Bounds from concavity in the Hubbard model on the stub chain at n = 1

Spin-½ electrons move on an infinite one-dimensional lattice with sites A, B and C in each cell. Each cell's bonds, with the far end's cell offset in brackets, are of two types:
  α (backbone): A–B, B–A(1), with t = 1
  β (stubs): A–C, with t = 0.7
Coordination numbers are 3 for A, 2 for B, and 1 for C.

  H = −Σ_bonds t T_ij + Σ_sites (U/2) q_i²,

with T_ij = Σ_σ (c†_iσ c_jσ + h.c.) and q_i = n_i − 1. Here U = 8. There is n = 1 electron per site, and e is the ground-state energy per site. Let x = 0.7 be the hopping on the β bonds. What do energy bounds at other values of x prove about w = ⟨∂H/∂x⟩ per site, in any ground state at x = 0.7?

Bounds on e and w are rounded outwards (lower ones down, upper ones up). Gaps come from the printed numbers.

Here w = −(1/3)⟨T_ij on β bonds⟩, averaged over equivalent terms. The ground state at x = 0.7 is a trial state at any other x, so e(x) ≤ e(0.7) + (x − 0.7)w. A lower bound at a larger x therefore limits w from below, and one at a smaller x from above.

Lower bounds come from Anderson's argument. In a symmetry-averaged state equivalent terms have equal means, so one cell of H has the same mean as any cluster operator h with the same total coefficient for each type of term. That mean is at least the lowest level of h over all particle numbers. The coefficients are optimized on the sites B0 A1 B1 C1, and then on B0 A1 B1 A2 B2 C2 A3 B3, there with T_ij and S_i·S_j allowed on further pairs (S_i the spin at i), in 20 s a point. Sites are named by position, so B1 is site B of cell 1. Upper bounds are from matrix-product states of bond dimension up to 56. The gap between the two is given relative to the energy that the upper bound gains over uncorrelated sites, filled at random so as to minimize just the on-site terms. These have energy 0.

At x = 0.7, with sites numbered from 1 as listed, the coefficients on four sites round to
  h = −2(T_12 + T_23)/2 − 0.7 T_24 + 4 q_2² + 4(q_1² + q_3²)/2 + 4 q_4².
With 0, 1, 2, … electrons the lowest levels are about 12.00, 6.91, 2.96, 0.51, −1.016, 0.51, 2.96, 6.91, 12.00. The proved minimum gives e ≥ −1.0161/3 = −0.3387.

At x = 1.4, the coefficients on four sites round to
  h = −2(T_12 + T_23)/2 − 1.4 T_24 + 4 q_2² + 4(q_1² + q_3²)/2 + 4 q_4².
The levels are about 12.00, 6.30, 2.27, 0.19, −1.421, 0.19, 2.27, 6.30, 12.00. The proved minimum gives e ≥ −1.4210/3 ≥ −0.4737.

The table's other lower bounds, including all those on 8 sites, come from separate certificates that are not shown. Unless stated otherwise, what follows uses the better lower bound in each row.
x | lower bound, 4 sites | lower bound, 8 sites | upper bound | gap
0 | −0.3071 | −0.2232 | – | –
0.175 | −0.3088 | −0.2252 | – | –
0.35 | −0.3142 | −0.2314 | −0.2256 | 2.6%
0.525 | −0.3239 | −0.2433 | – | –
0.7 | −0.3387 | −0.2622 | −0.2552 | 2.7%
1.05 | −0.3890 | −0.3231 | – | –
1.4 | −0.4737 | −0.4200 | −0.4167 | 0.79%
2.1 | −0.7377 | −0.7004 | – | –
2.8 | −1.0783 | −1.0492 | – | –

The chords from x = 0.7 are:
  to 0: w ≤ (−0.2552 + 0.2232)/0.7 ≤ −0.045
  to 0.175: w ≤ (−0.2552 + 0.2252)/0.525 ≤ −0.057
  to 0.35: w ≤ (−0.2552 + 0.2314)/0.35 ≤ −0.068
  to 0.525: w ≤ (−0.2552 + 0.2433)/0.175 ≤ −0.068
  to 1.05: w ≥ (−0.3231 + 0.2552)/0.35 ≥ −0.194
  to 1.4: w ≥ (−0.4200 + 0.2552)/0.7 ≥ −0.236
  to 2.1: w ≥ (−0.7004 + 0.2552)/1.4 ≥ −0.318
  to 2.8: w ≥ (−1.0492 + 0.2552)/2.1 ≥ −0.379
So −0.194 ≤ w ≤ −0.068, from x = 1.05 and 0.35. The trial state has −0.128 (uncertified). With four sites the range is −0.313 to 0.075.

At x = 0.35 the best chords go to 0.525 and 0: w ≥ (−0.2433 + 0.2256)/0.175 ≥ −0.102 and w ≤ (−0.2256 + 0.2232)/0.35 ≤ −0.006, against −0.047 in the trial state.
At x = 1.4 the best chords go to 2.1 and 1.05: w ≥ (−0.7004 + 0.4167)/0.7 ≥ −0.406 and w ≤ (−0.4167 + 0.3231)/0.35 ≤ −0.267, against −0.331 in the trial state.
Thus w falls by at least 0.165 from x = 0.35 to 1.4. Concavity also fills in the table: e(0.875) is at least the average of −0.2622 and −0.3231, so at least −0.2927, and at most −0.2552 + 0.175 × (−0.068) ≤ −0.2671.